Rydberg blockade on a 10-site fragment of the body-centred cubic lattice, at detuning Δ = −1

Among 10 atoms, the blockaded pairs are 1–2, 1–3, 1–4, 2–6, 3–6, 3–7, 4–6, 4–7, 4–8, 5–7, 5–8, 5–9, 7–10, 8–10, 9–10. No such pair may be doubly excited. In units of half the Rabi frequency, H = −Σ σˣᵢ − Δk on the allowed configurations, where k counts excited atoms and Δ = −1. Bound the lowest energy E₀.

Bounds, including those on Hψ/ψ, ⟨k⟩ and the cliques' levels, are rounded outwards (lower ones down, upper ones up). Widths come from the printed bounds.

Keeping the blockade only inside the cliques {1,4}, {2,6}, {3,7}, {5,9}, {8,10} enlarges the space, which can only lower the energy. Each clique is then a superatom whose drive grows as √size, with lowest level −(−1 + √(1 + 4×2))/2 = −1, so E₀ ≥ −5×1 = −5.

Off-diagonal elements are ≤ 0, so E₀ ≥ min Hψ/ψ for any ψ > 0 (Barta). The N(k) configurations with k excitations leave at most F(k) atoms free to be excited. Take ψ = 0.5ᵏ. Then Hψ/ψ (last column) is lowest for an excited set that leaves the most free:
k | N | such a set | its free atoms | F | −k/0.5 + k − 0.5F ≥
0 | 1 | {} | {1…10} | 10 | −5
1 | 10 | {2} | {3,4,5,7,8,9,10} | 7 | −4.5
2 | 30 | {1,6} | {5,7,8,9,10} | 5 | −4.5
3 | 32 | {2,3,4} | {5,9,10} | 3 | −4.5
4 | 14 | {1,6,7,8} | {9} | 1 | −4.5
5 | 2 | {1,6,7,8,9} | {} | 0 | −5
So this ψ gives E₀ ≥ −5.00. From above, ψ = 0.45ᵏ weights the rows by N×0.2025ᵏ ≈ 1, 2.03, 1.23, 0.266, 0.0235, 0.000681. The unrounded weights give ⟨k⟩ ≥ 1.183, so E₀ ≤ −(−1 + 2/0.45)⟨k⟩ ≤ −4.07.

Now let ψ be any function of k. Barta gives E₀ ≥ −4.59 if every ratio r(k) = ψ(k+1)/ψ(k) has F(k)r(k) ≤ 4.59 + k − k/r(k−1). Rounding each down:
  r(0) = 4.59/10 → 0.459
  r(1) = (4.59 + 1 − 1/0.459)/7 → 0.487
  r(2) = (4.59 + 2 − 2/0.487)/5 → 0.496
  r(3) = (4.59 + 3 − 3/0.496)/3 → 0.513
  r(4) = (4.59 + 4 − 4/0.513)/1 → 0.792
and finally 4.59 + 5 − 5/0.792 ≈ 3.3 ≥ 0. This is a tridiagonal eigenproblem with squared off-diagonals (k+1)F(k) = 10, 14, 15, 12, 5. Rayleigh's upper bound replaces F(k) by its mean (k+1)N(k+1)/N(k), giving 10, 2²×30/10 ≈ 12.0, 3²×32/30 ≈ 9.60, 4²×14/32 ≈ 7.00, 5²×2/14 ≈ 3.57.

Barta's and Rayleigh's bounds, each optimized separately, with parameters counted after symmetry and widths relative to the 4.1103 that driving provably gains:
  ψ(k), from the two tridiagonal eigenvalues (5 parameters): [−4.5814, −4.0900], 12%
  a factor per excited atom (4 parameters): [−5.0000, −4.0897], 22%
  × a function of k (8 parameters): [−4.4772, −4.0978], 9.2%
  × a factor per free atom (12 parameters): [−4.1488, −4.1097], 0.95%
  × second-neighbour pair factors (17 parameters): [−4.1299, −4.1100], 0.48%
  eigenvector (all 89 configurations): [−4.1104, −4.1103]

Elsewhere ψ(k) gives [−2.17, −2.08] at Δ = −4, [−6.41, −5.54] at Δ = 0, [−12.60, −11.72] at Δ = 2 and [−100.26, −100.17] at Δ = 20. For large Δ the ends approach −5Δ − 5/Δ and −5Δ − 3.57/Δ.